Choosing moments to bound the energy of a seven-site cluster with 11 bonds in the attractive Hubbard model

The seven sites have one orbital each, and the 11 bonds are 1–2–…–7, 1–3, 1–6, 2–6, 3–5 and 4–7. The Hamiltonian is H = −t Σ hᵢⱼ + U Σ nᵢ↑nᵢ↓, where hᵢⱼ = Σσ (c†ᵢσ cⱼσ + h.c.) hops along a bond. Here t = −1 and U = −4, so energies are in units of |t|.

E₀ is the lowest energy of this finite lattice model with seven electrons. Which of nine families of constraints raise a lower bound on it most cheaply?

Bounds are rounded outwards (lower ones down, upper ones up), and in the table of candidates, shares between 1.5% and 2% are rounded down. Unless stated otherwise, gaps and percentages come from the printed numbers.

The one-electron levels are −2.356, −1.665, −1, −0.181, 0.685, 1.267 and 3.251, so seven free electrons leave an open shell, with one in the orbital at −0.181, at a total of −10.22. With the interaction, the best determinant found gives E₀ ≤ −17.525, and a Lanczos vector of spin 1/2 over 1225 determinants gives E₀ ≤ −18.547. Their difference, 1.022, serves as the correlation energy.

A ground state chosen with total Sᶻ = ½ makes the matrix ⟨A†B⟩ positive semidefinite for A, B in any list of operators, and has ⟨A†(Σnᵢ − 7)⟩ = ⟨A†(Sᶻ − ½)⟩ = 0, so the least ⟨H⟩ under these conditions is a lower bound. The first list has 1, cᵢσ, nᵢ, nᵢ↑nᵢ↓, cᵢ↑cᵢ↓, the spins Sᵢ and their adjoints. Averaging over the symmetry (1↔2) leaves 223 unknown moments, and the bound is −22.225, which up to rounding is the free value plus U for three pairs. No state has the optimal moments found. They make site 1 empty, single and double with probabilities p₀ = 0.355, p₁ = 0.027 and p₂ = 0.618, for which Cauchy–Schwarz limits √(⟨h₁₂⟩² + ⟨h₁₃⟩² + ⟨h₁₆⟩²) to √(8p₁)(√p₀ + √p₂) = 0.64, yet they have √(1.475² + 0.797² + 0.741²) = 1.83.

At site 1 the equations of motion are
  [c₁↑, H] = c₂↑ + c₃↑ + c₆↑ − 4n₁↓c₁↑,
  [n₁↓c₁↑, H] = −4n₁↓c₁↑ + (n₁↓c₂↑ − S⁻₁c₂↓ + c†₂↓c₁↑c₁↓) + (n₁↓c₃↑ − S⁻₁c₃↓ + c†₃↓c₁↑c₁↓) + (n₁↓c₆↑ − S⁻₁c₆↓ + c†₆↓c₁↑c₁↓).
They suggest some of these nine candidates, each taken together with adjoints, spin-rotated images and i ↔ j:
- Hubbard operators: nᵢ↓cᵢ↑ on the 7 sites
- bond hops: c†ᵢσ cⱼσ′ on the 11 bonds
- charge-dressed electrons: nᵢcⱼ↑ on the 11 bonds
- pair-dressed holes: c†ⱼ↓cᵢ↑cᵢ↓ on the 11 bonds
- electron triples: cᵢ↑cᵢ↓cⱼ↑ on the 11 bonds
- spin-dressed Hubbard operators: Sᶻᵢ(nⱼ↓ − ½)cⱼ↑ + S⁻ᵢ(nⱼ↑ − ½)cⱼ↓ on the 11 bonds
- distant charge dressings: nᵢcₖ↑ on the 10 pairs i, k two bonds apart
- distant pair dressings: c†ₖ↓cᵢ↑cᵢ↓ on the 10 pairs i, k two bonds apart
- two-site density matrices: ρ ⪰ 0 on the 11 bonds

Each round tries every candidate left. The table gives the share of the remaining gap that it closes, and in brackets the moments that it adds. Of those that close at least 2% and a third of the round's largest share, the best per added moment is kept. A row ends when its family is kept, and too large means over 3500 moments. We stop after six rounds. Figures for sets whose bounds aren't printed use unrounded values.

candidate | round 1 | round 2 | round 3 | round 4 | round 5 | round 6
Hubbard operators | 77% (94)
bond hops | 67% (641) | 8% (607) | 5% (607) | 10% (513) | 1.9% (479) | 3% (395)
charge-dressed electrons | 0% (438) | 34% (508) | 28% (508)
pair-dressed holes | 0% (398) | 25% (510) | 22% (510) | 51% (772)
electron triples | 0% (412) | 0% (376) | 0% (376) | 0.1% (304) | 1.8% (124) | 1% (124)
spin-dressed Hubbard operators | 11% (555) | 5% (570) | 8% (570) | 5% (1057) | 3% (1423) | too large
distant charge dressings | 0% (354) | 17% (424) | 18% (424) | 24% (397) | 23% (567)
distant pair dressings | 0% (319) | 17% (415) | 22% (415) | 28% (719) | 30% (811) | 38% (563)
two-site density matrices | 40% (52) | 12% (0)

round | added | moments | largest block | seconds for the kept set | E₀ ≥ | gap/correlation energy
1 | Hubbard operators | 317 | 17 | 0.1 | −19.403 | 84%
2 | two-site density matrices | 317 | 17 | 0.2 | −19.299 | 74%
3 | charge-dressed electrons | 825 | 29 | 0.4 | −19.088 | 53%
4 | pair-dressed holes | 1597 | 46 | 2.0 | −18.812 | 26%
5 | distant charge dressings | 2164 | 54 | 7.4 | −18.751 | 20%
6 | distant pair dressings | 2727 | 68 | 18 | −18.674 | 12%

The charge-dressed electrons work together with the Hubbard operators: they raise the bound by under 0.001 in round 1, but by 0.287 in round 2. Once the Hubbard operators are in, the gain from bond hops falls from 2.453 to 0.069. Leaving one family out of the final set multiplies its gap by 2.8 (Hubbard operators), 1.02 (two-site density matrices), 2.5 (charge-dressed electrons), 2.2 (pair-dressed holes), 1.46 (distant charge dressings) and 1.61 (distant pair dressings).

Here are some uncertified moments of the optima found, beside the symmetry-averaged trial state's.

moment | round 1 | round 2 | round 6 | trial state
⟨n₁⟩ | 1.187 | 1.179 | 1.283 | 1.289
⟨n₃⟩ | 1.057 | 1.043 | 1.062 | 1.088
⟨n₄⟩ | 1.015 | 1.016 | 1.065 | 1.100
⟨n₅⟩ | 0.935 | 0.957 | 0.910 | 0.894
⟨n₆⟩ | 0.932 | 0.908 | 0.851 | 0.860
⟨n₁↑n₁↓⟩ | 0.474 | 0.466 | 0.508 | 0.504
⟨n₃↑n₃↓⟩ | 0.386 | 0.381 | 0.369 | 0.370
⟨n₄↑n₄↓⟩ | 0.372 | 0.371 | 0.376 | 0.384
⟨n₅↑n₅↓⟩ | 0.353 | 0.365 | 0.289 | 0.263
⟨n₆↑n₆↓⟩ | 0.327 | 0.303 | 0.258 | 0.248
⟨h₁₂⟩ | −1.083 | −1.026 | −1.165 | −1.203
⟨h₁₃⟩ | −0.732 | −0.720 | −0.687 | −0.694
⟨h₁₆⟩ | −0.701 | −0.718 | −0.711 | −0.728
⟨h₃₄⟩ | −0.862 | −0.855 | −0.876 | −0.910
⟨h₃₅⟩ | −0.756 | −0.748 | −0.792 | −0.818

The mean occupations per one-electron orbital, each rounded on its own, are:

level | round 1 | round 2 | round 6 | trial state
−2.356 | 1.925 | 1.917 | 1.867 | 1.881
−1.665 | 1.827 | 1.831 | 1.833 | 1.861
−1.000 | 1.729 | 1.692 | 1.865 | 1.890
−0.181 | 0.975 | 0.988 | 0.948 | 0.950
0.685 | 0.312 | 0.334 | 0.203 | 0.162
1.267 | 0.199 | 0.209 | 0.200 | 0.169
3.251 | 0.033 | 0.029 | 0.083 | 0.086

With the multipliers checked in interval arithmetic, the families kept give −18.674 ≤ E₀ ≤ −18.547. For other values of U, here is the bracket with the first list and Hubbard operators, and the share of it that one more family closes.

U | −8 | −2 | 1 | 2 | 4 | 8 | 16
E₀ ≤ | −28.911 | −14.055 | −8.579 | −7.122 | −4.829 | −2.681 | −1.449
E₀ ≥ | −30.360 | −14.378 | −8.672 | −7.500 | −5.913 | −4.029 | −2.335
bond hops | 1% | 20% | 24% | 27% | 15% | 8% | 4%
charge-dressed electrons | 28% | 45% | 49% | 34% | 16% | 12% | 9%
pair-dressed holes | 19% | 33% | 25% | 20% | 10% | 5% | 4%
electron triples | 0% | 0% | 0% | 0% | 0% | 0% | 0%
spin-dressed Hubbard operators | 3% | 10% | 17% | 19% | 20% | 30% | 66%
distant charge dressings | 14% | 22% | 16% | 9% | 3% | 1% | 0.2%
distant pair dressings | 14% | 21% | 15% | 9% | 3% | 1% | 0.2%
two-site density matrices | 12% | 18% | 18% | 17% | 10% | 8% | 7%